One electron on the bare nuclei of oxetane

The 10 nuclei of C₃H₆O are fixed by this idealized Z-matrix, in bohr and degrees:
C1
C2 C1 2.9
O3 C2 2.75 C1 92
C4 O3 2.75 C2 91 C1 −3
H5 C1 2.05 C2 115 O3 118
H6 C1 2.05 C2 115 O3 −113
H7 C2 2.05 C1 115.5 C4 −112
H8 C2 2.05 C1 115.5 C4 118
H9 C4 2.05 C1 115.5 C2 −118
H10 C4 2.05 C1 115.5 C2 112
One nonrelativistic electron in ℝ³ has H = −½Δ − Σ Zᵢ/rᵢ in atomic units. We enclose the deepest levels of this ion, C₃H₆O³¹⁺.

Bounds are rounded outwards (lower ones down, upper ones up). Percentages come from the printed numbers.

Near a nucleus Z, the other 9 attract by Φ + U₁ + U₂ + …, where the multipole Uₗ has the angular mean square (Mₗrˡ)²/(2l+1), so M₁ is the field. Its 1s level should be near e = −Z²/2 − Φ. Distances are shown rounded, but all sums use them unrounded.
C1: Φ = 6/2.9 + 8/4.07 + 6/2.91 + 2×1/2.05 + 2×1/4.21 + 2×1/4.22 ≈ 8.026, so e ≈ −26.026. The fields, 0.71 from C2, 0.71 from C4, 0.48 from O3, 0.24 from H5 and 5 more, combine to M₁ = 1.38; M₂ = 0.280 and M₃ = 0.206.
C2: Φ = 6/2.9 + 8/2.75 + 6/3.92 + 2×1/4.20 + 2×1/2.05 + 1/5.41 + 1/5.32 ≈ 8.332, so e ≈ −26.332. The fields, 1.1 from O3, 0.71 from C1, 0.39 from C4, 0.24 from H7 and 5 more, combine to M₁ = 1.48; M₂ = 0.308 and M₃ = 0.247.
O3: Φ = 6/4.07 + 2×6/2.75 + 1/5.54 + 1/5.47 + 1/3.98 + 3×1/3.99 ≈ 7.206, so e ≈ −39.206. The fields, 0.79 from C2, 0.79 from C4, 0.36 from C1, 0.063 from H7 and 5 more, combine to M₁ = 1.65; M₂ = 0.356 and M₃ = 0.152.
C4: Φ = 6/2.91 + 6/3.92 + 8/2.75 + 1/4.20 + 1/4.22 + 1/5.32 + 1/5.41 + 2×1/2.05 ≈ 8.326, so e ≈ −26.326. The fields, 1.1 from O3, 0.71 from C1, 0.39 from C2, 0.24 from H9 and 5 more, combine to M₁ = 1.48; M₂ = 0.308 and M₃ = 0.246.

Cutting space into disjoint balls and their exterior, with Neumann conditions, lowers every level. For a nucleus alone in a ball of radius d, the slopes of hydrogen's regular s and p solutions at Zd give floors, in units of Z²: O (d = 1) has its first two levels above −0.501×64 and −0.159×64; C (d = 0.9) has its first two levels above −0.504×36 and −0.183×36; H (d = 0.6) has no level under −2.557. In O3's ball the others attract by at most Σ Z/(distance − 1) ≈ 6/3.07 + 2×6/1.75 + 1/4.54 + 1/4.47 + 1/2.98 + 3×1/2.99, which rounds up to 10.6. The exterior's potential is harmonic, so it is lowest on some ball's surface. For each ball, here are that attraction, the floors under its first two levels, and the floor under the potential on its surface.
ball | others | first | second | surface
C1 | 11.5 | −29.7 | −18.1 | −18.2
C2 | 12.2 | −30.4 | −18.8 | −18.9
O3 | 10.6 | −42.7 | −20.8 | −18.6
C4 | 12.1 | −30.3 | −18.7 | −18.8
H7 (the worst H) | 10.6 | −13.2 | – | −12.3
So at most 4 levels lie under ρ = −20.8, set by O3's second level, and the ground energy is at least −42.7, against −512 for the united atom.

With that count, Temple's lower bound lies about σ²/(−20.8 − e) under the energy of a trial function with variance σ². A plain 1s has σ² ≈ M₁²/Z² + 9M₂²/2Z⁴ + 45M₃²/Z⁶. The factor 1 + Σ Uₗ(1/(lZ²) + r/((l+1)Z)), over l ≤ L, cancels those multipoles and gains about 9M₁²/4Z⁴ + 15M₂²/2Z⁶ + 525M₃²/8Z⁸.
C1: σ² ≈ 1.38²/36 + 0.280²/288 + 0.206²/1037 ≈ 0.053, and with every remainder bounded it is at most 0.054, costing 0.054/5.23 = 0.010. Polarizing gains 0.0033 + 1.3×10⁻⁵ + 1.7×10⁻⁶, and leaves σ² ≤ 0.00063, 0.00016, 0.00011 for L = 1, 2, 3.
C2: σ² ≈ 1.48²/36 + 0.308²/288 + 0.247²/1037 ≈ 0.061, and with every remainder bounded it is at most 0.062, costing 0.062/5.53 = 0.011. Polarizing gains 0.0038 + 1.5×10⁻⁵ + 2.4×10⁻⁶, and leaves σ² ≤ 0.00078, 0.00022, 0.00015 for L = 1, 2, 3.
O3: σ² ≈ 1.65²/64 + 0.356²/910 + 0.152²/5825 ≈ 0.043, and with every remainder bounded it is at most 0.043, costing 0.043/18.4 = 0.0023. Polarizing gains 0.0015 + 3.6×10⁻⁶ + 9.0×10⁻⁸, and leaves σ² ≤ 0.00021, 2.2×10⁻⁵, 1.7×10⁻⁵ for L = 1, 2, 3.
C4: σ² ≈ 1.48²/36 + 0.308²/288 + 0.246²/1037 ≈ 0.061, and with every remainder bounded it is at most 0.062, costing 0.062/5.53 = 0.011. Polarizing gains 0.0038 + 1.5×10⁻⁵ + 2.4×10⁻⁶, and leaves σ² ≤ 0.00078, 0.00022, 0.00015 for L = 1, 2, 3.

Lehmann's method treats the 4 functions together: if (H−λ)(H−ρ) is negative on the span of m of them, m levels lie between λ and ρ. Terms between sites are bounded by Cauchy–Schwarz. This and Ritz's upper bounds take 0.5 s of interval arithmetic. The table has each level's enclosure without polarization, its widths before rounding as L grows, and the best enclosure.
level | near | L=0 | widths at L=1, 2, 3 | best | width/Φ
1 | O3 | [−39.2082, −39.2058] | 1×10⁻⁵, 1×10⁻⁶, 8×10⁻⁷ | [−39.2073414, −39.2073405] | 1×10⁻⁵%
2 | C2 | [−26.344, −26.332] | 0.0001, 4×10⁻⁵, 2×10⁻⁵ | [−26.33605, −26.33602] | 0.0004%
3 | C4 | [−26.338, −26.326] | 0.0001, 4×10⁻⁵, 2×10⁻⁵ | [−26.33010, −26.33006] | 0.0005%
4 | C1 | [−26.036, −26.025] | 0.0001, 3×10⁻⁵, 2×10⁻⁵ | [−26.02905, −26.02902] | 0.0004%

Only the rounding of the Z-matrix makes Φ differ within {C2, C4}, which symmetry would make equivalent. The C levels spread over at least 0.306, from C2 up to C1. To more digits C2's e is in [−26.3321817, −26.3321816], so level 2 lies between 0.00383 and 0.00387 below it. The balls' −42.7 was 8.9% too low.